A sum of squares for two coupled anharmonic coordinates

(a) A particle in two dimensions has H = −∇² + V with V = 4x⁴ + 4x²y² + y⁴ + y²/2 (ħ²/2m = 1). E₀ is its lowest energy. Enclose E₀ between a sum of squares and a Gaussian.
(b) As in (a), with V = 4x⁴ + 4x²y² + y⁴ + y².
(c) As in (a), with V = 4x⁴ + 4x²y² + y⁴ + 2y².

Bounds are rounded outwards (lower ones down, upper ones up). Gaps and percentages come from the rounded numbers as printed.

(a) For any real vector field W, H = ΣAᵢ†Aᵢ + U with Aᵢ = ∂ᵢ + Wᵢ and U = V + div W − |W|². So E₀ ≥ min U.

W = (3x/2, 3y/2) has div W = 3 and |W|² = 9x²/4 + 9y²/4, so
  U = 4x⁴ + 4x²y² + y⁴ − 9x²/4 − 7y²/4 + 3
    = 4(x² + 3y²/8 − 9/32)² + (7/16)(y² − 29/28)² + x²y² + 31/14
and E₀ ≥ 31/14 > 2.214.

W = (9x/5, 7y/5) has div W = 16/5 and |W|² = 81x²/25 + 49y²/25, so
  U = 4x⁴ + 4x²y² + y⁴ − 81x²/25 − 73y²/50 + 16/5
    = 4(x² + 3y²/8 − 81/200)² + (7/16)(y² − 7/25)² + x²y² + 3137/1250
and E₀ ≥ 3137/1250 > 2.509.

Upper bound. Let ψ² be Gaussian with variances (α, β) and mean 0, so that its kinetic energy is 1/(4α) + 1/(4β). Here ⟨V⟩ = 12α² + 4αβ + 3β² + β/2. With α = 1/5 and β = 3/10, E₀ ≤ (5/4 + 5/6) + (12/25 + 6/25 + 27/100 + 3/20) = 967/300 < 3.224.

So 2.509 ≤ E₀ ≤ 3.224, a gap of 22% of the zero-point energy. Numerically (uncertified) E₀ ≈ 3.1778. On the same scale the lower bounds 2.214 and 2.509 miss it by 30% and 21%, and the upper by 1.5%.

(b) W = (3x/2, 3y/2) has div W = 3 and |W|² = 9x²/4 + 9y²/4, so
  U = 4x⁴ + 4x²y² + y⁴ − 9x²/4 − 5y²/4 + 3
    = 4(x² + 3y²/8 − 9/32)² + (7/16)(y² − 13/28)² + x²y² + 145/56
and E₀ ≥ 145/56 > 2.589.

W = (9x/5, 8y/5) has div W = 17/5 and |W|² = 81x²/25 + 64y²/25, so
  U = 4x⁴ + 4x²y² + y⁴ − 81x²/25 − 39y²/25 + 17/5
    = 4(x² + 7y²/16 − 81/200)² + (15/64)(y² − 38/125)² + x²y²/2 + 8507/3125
and E₀ ≥ 8507/3125 > 2.722.

Upper bound. Here ⟨V⟩ = 12α² + 4αβ + 3β² + β. With α = 1/5 and β = 3/10, E₀ ≤ (5/4 + 5/6) + (12/25 + 6/25 + 27/100 + 3/10) = 253/75 < 3.374.

So 2.722 ≤ E₀ ≤ 3.374, a gap of 20% of the zero-point energy. Numerically (uncertified) E₀ ≈ 3.3197. On the same scale the lower bounds 2.589 and 2.722 miss it by 22% and 18%, and the upper by 1.6%.

(c) W = (2x, 2y) has div W = 4 and |W|² = 4x² + 4y², so
  U = 4x⁴ + 4x²y² + y⁴ − 4x² − 2y² + 4
    = 4(x² + y²/2 − 1/2)² + 3
and E₀ ≥ 3.

Upper bound. Here ⟨V⟩ = 12α² + 4αβ + 3β² + 2β. With α = 3/16 and β = 1/4, E₀ ≤ (4/3 + 1) + (27/64 + 3/16 + 3/16 + 1/2) = 697/192 < 3.631.

So 3.000 ≤ E₀ ≤ 3.631, a gap of 18% of the zero-point energy. Numerically (uncertified) E₀ ≈ 3.5784. On the same scale the lower bound misses it by 16%, and the upper by 1.5%.